Casimir inequalities for the spin-(½, ½, 3/2) Heisenberg trimerized chain

Each cell n ∈ ℤ has spins aₙ, bₙ and cₙ of lengths ½, ½ and 3/2 (ħ = 1), and

H = Σₙ [2 (aₙ·bₙ + bₙ·cₙ) + cₙ·aₙ₊₁].

Bound the ground-state energy per cell, e, in exact rationals by adding angular momenta.

Bounds and percentage ranges are rounded outwards (lower ends down, upper ends up), but a fraction's decimal after ≈ is rounded to the nearest. The gap and percentages come from the printed bounds.

Averaged over n, let x = ⟨aₙ·bₙ⟩, y = ⟨bₙ·cₙ⟩ and z = ⟨cₙ·aₙ₊₁⟩, so that e = 2x + 2y + z. A block here is two groups of spins, with one coupling inside each and one between them. The pairs in a group of total length A add up to [A(A + 1) − Σs(s + 1)]/2, and groups of lengths A ≥ B have a scalar product in [−B(A + 1), AB]. A block's lowest level is a linear inequality on the means, and a linear program combines these.

Single bonds give x ≥ −3/4, y ≥ −5/4 and z ≥ −5/4, so e ≥ −3/2 − 5/2 − 5/4 = −21/4 = −5.25.

Blocks of three spins:
- b₁·(a₁ + c₁) ≥ −½×(2 + 1), so x + y ≥ −3/2 (the last optimum had −2).
Then e = 2(x + y) + z ≥ −3 − 5/4 = −17/4 = −4.25. An optimal point is x = −1/4, y = −5/4, z = −5/4. Such blocks of four, five or six gain nothing in x, y and z alone.

All two-group blocks of up to six among seven consecutive spins (ordered a₁, b₁, c₁, a₂, …), with 18 unknowns, stay at −17/4.

From above, take products of blocks in which two groups at full length are coupled to their least total spin. The projection theorem gives the moments, and a bond between blocks has their product. Periods of 1, 2 and 3 cells were searched.
- Single spins, repeated every two cells: point a₁, c₁, b₂ up and b₁, a₂, c₂ down. Then x = −1/4, y = −3/4 and z = −3/4, so e ≤ −11/4 = −2.75.
- Pairs, repeated every two cells: couple c₁ with b₁ to total spin 1, pointing up, so that ⟨b₁·c₁⟩ = −5/4, ⟨cᶻ₁⟩ = 5/4 and ⟨bᶻ₁⟩ = −1/4; likewise c₂ with b₂, pointing down; point a₁ up and a₂ down. Then x = −1/8, y = −5/4 and z = −5/8, so e ≤ −27/8 = −3.375.
- Up to five spins, repeated every two cells: couple c₁ with b₁ + a₂ (spin 1) to total spin ½, pointing down, so that, for example, ⟨b₁·c₁⟩ = −5/4, ⟨cᶻ₁⟩ = −5/6 and ⟨bᶻ₁⟩ = 1/6; likewise c₂ with b₂ + a₃, pointing up. Then x = −1/36, y = −5/4 and z = −5/4, so e ≤ −137/36 ≈ −3.8056.

Numerically, locally translation-invariant density matrices on 9 spins certify e ≥ −4.063 (2 s for the best cluster tried), and a matrix-product state of bond dimension 32 certifies e ≤ −4.046 (2 s). The gap between the rational bounds −17/4 and −137/36 is 0.444, about 11% of |e| ≈ 4.046. By the numerical bounds, the rational lower bound's own error is 42 to 46% of that gap.

The matrix-product state has x = −0.255, y = −1.186 and z = −1.164 (uncertified). Its excess over −17/4 is the sum of each inequality's slack times its multiplier:

inequality | slack | multiplier | product
x + y ≥ −3/2 | 0.059 | 2 | 0.118
z ≥ −5/4 | 0.086 | 1 | 0.086

These products, from the rounded means, add up to 0.204.